Free energy of the spin-½ Heisenberg antiferromagnet in a field on the honeycomb lattice with two types of bond at T = 4

The infinite honeycomb lattice has sites A and B in each cell (x,y). With a bare letter meaning cell 0, the bonds of type 1 are the translates of A–B and A–B(−1,0); those of type 2 are the translates of A–B(0,−1). Each site has Pauli matrices σ = (X, Y, Z), and H is the sum of σᵢ·σⱼ over bonds of type 1, (1/4) σᵢ·σⱼ over bonds of type 2 and −4 Zᵢ over sites. Bound f = −T ln tr e^(−H/T) per site.

Bounds are rounded outwards (lower ones down, upper ones up). Gaps and their scale Δ come from the printed numbers, and Δ is rounded up.

Cover the lattice with copies of a tile of N sites. The product of their Gibbs states gives Nf ≤ −T ln tr e^(−H_tile/T) + ⟨cut bonds⟩ (Gibbs–Bogoliubov).

The tile 1 = A, 2 = B has these levels, with Sᶻ = ΣZᵢ/2.
total spin 0: −3
total spin 1: 1
These are without the field, which adds −8 Sᶻ.
The trace is e^(7/4) + e^(3/4) + e^(−1/4) + e^(−9/4) ≈ 8.7558, and the cut bonds add 0.5203, so f ≤ −4.0792.

The tile 1 = A, 2 = B, 3 = A(1,0), 4 = B(1,0), repeated by (2,0) and (0,1), has these levels.
total spin 0: −3 − 2√3, −3 + 2√3
total spin 1: −1 − 2√2, −1, −1 + 2√2
total spin 2: 3
These are without the field, which adds −8 Sᶻ.
The trace is e^(13/4) + e^(2.96) + e^(9/4) + e^(1.62) + e^(1.54) + … ≈ 74.2904, and the cut bonds add 0.60634, so f ≤ −4.1563.

The tile 1 = A(−1,0), 2 = B(−1,0), 3 = A, 4 = B, 5 = A(1,0), 6 = B(1,0), repeated by (3,0) and (0,1), has these levels.
total spin 0: the characteristic polynomial has the factor E⁴ + 12E³ + 6E² − 148E − 63, and the levels are −9.974, −4.741, −3, −0.424, 3.140
total spin 1: −8.008, −5.686, −4.057, −3.491, −1.941, 0.172, 1.529, 2.627, 3.855
total spin 2: 1 − 2√3, −1, 1, 3, 1 + 2√3
total spin 3: 5
These are without the field, which adds −8 Sᶻ.
With them unrounded, the trace is e^(19/4) + e^(4.62) + e^(17/4) + e^(4.00) + e^(15/4) + … ≈ 628.24, and the cut bonds add 0.6788, so f ≤ −4.1821.

These are the bounds from the tiles found to keep the most squared coupling, with times that leave out that search.
N | bonds kept | f ≤ | time
2 | 1 of 3 | −4.0792 | 0.01 s
4 | 3 of 6 | −4.1563 | 0.01 s
6 | 5 of 9 | −4.1821 | 0.02 s
8 | 7 of 12 | −4.1950 | 0.03 s
10 | 9 of 15 | −4.2027 | 0.2 s
12 | 11 of 18 | −4.2078 | 3 s

Now order the sites by y, then x, then letter. Give each a shield, a few earlier sites, and let h be its bonds to earlier sites plus its field. By strong subadditivity, f is at least the mean over sites of ⟨h⟩ − T[S(site and shield) − S(shield)]. Each term alone is at least −T ln λmax(R), where R is e^(−h/T) traced over the site.
A has the earlier neighbours B(−1,0), B(0,−1), and R has eigenvalues 2.632, 2.834, 3.842, 4.260. Its shield then grows by B(1,−1), B(2,−1), B(3,−1).
B has the earlier neighbour A, and R has eigenvalues 2.722, 4.029. Its shield then grows by B(1,−1), B(2,−1), B(−1,0), B(3,−1).
So −2 ln(4.260 × 4.029) gives f ≥ −5.69. The Markov entropy decomposition instead minimizes that mean over density matrices that agree wherever their images under H's symmetries overlap, with shields grown to k sites. Its gap to the best tiling's f ≤ −4.2078 is given relative to Δ = 1.48, the most that the best lower bound lets f lie below −T ln 2.
k | unknown averages | f ≥ | gap/Δ | time
1 | 11 | −4.2623 | 3.7% | 0.06 s
2 | 17 | −4.2527 | 3.0% | 0.1 s
3 | 65 | −4.2522 | 3.0% | 0.2 s
4 | 238 | −4.2471 | 2.7% | 0.4 s
5 | 910 | −4.2471 | 2.7% | 3 s

These are some uncertified averages in the density matrices that attain those bounds, with a dash where none of them holds the sites.
average | k = 1 | k = 2 | k = 5
⟨XX⟩ on A, B | −0.202 | −0.201 | −0.192
⟨ZZ⟩ on A, B | 0.134 | 0.133 | 0.141
⟨XX⟩ on A, B(0,−1) | −0.110 | −0.050 | −0.046
⟨ZZ⟩ on A, B(0,−1) | 0.211 | 0.233 | 0.236
⟨Z⟩ on A | 0.515 | 0.516 | 0.518
⟨ZZ⟩ on B(−1,0), B(0,−1) | 0.335 | 0.272 | 0.273
⟨ZZ⟩ on A, B(1,−1) | – | 0.251 | 0.267

For comparison, the high-temperature series −T ln 2 − (611/64)T⁻¹ + (2175/128)T⁻² + (93443/6144)T⁻³ is no bound. It is set beside the bounds on f here.
T | k = 4 ≥ | tiles ≤ | series
16 | −11.620 | −11.608 | −11.617
8 | −6.479 | −6.457 | −6.443
4 | −4.248 | −4.207 | −3.860
2 | −3.405 | −3.345 | −0.011
1 | −3.124 | −3.048 | 21.961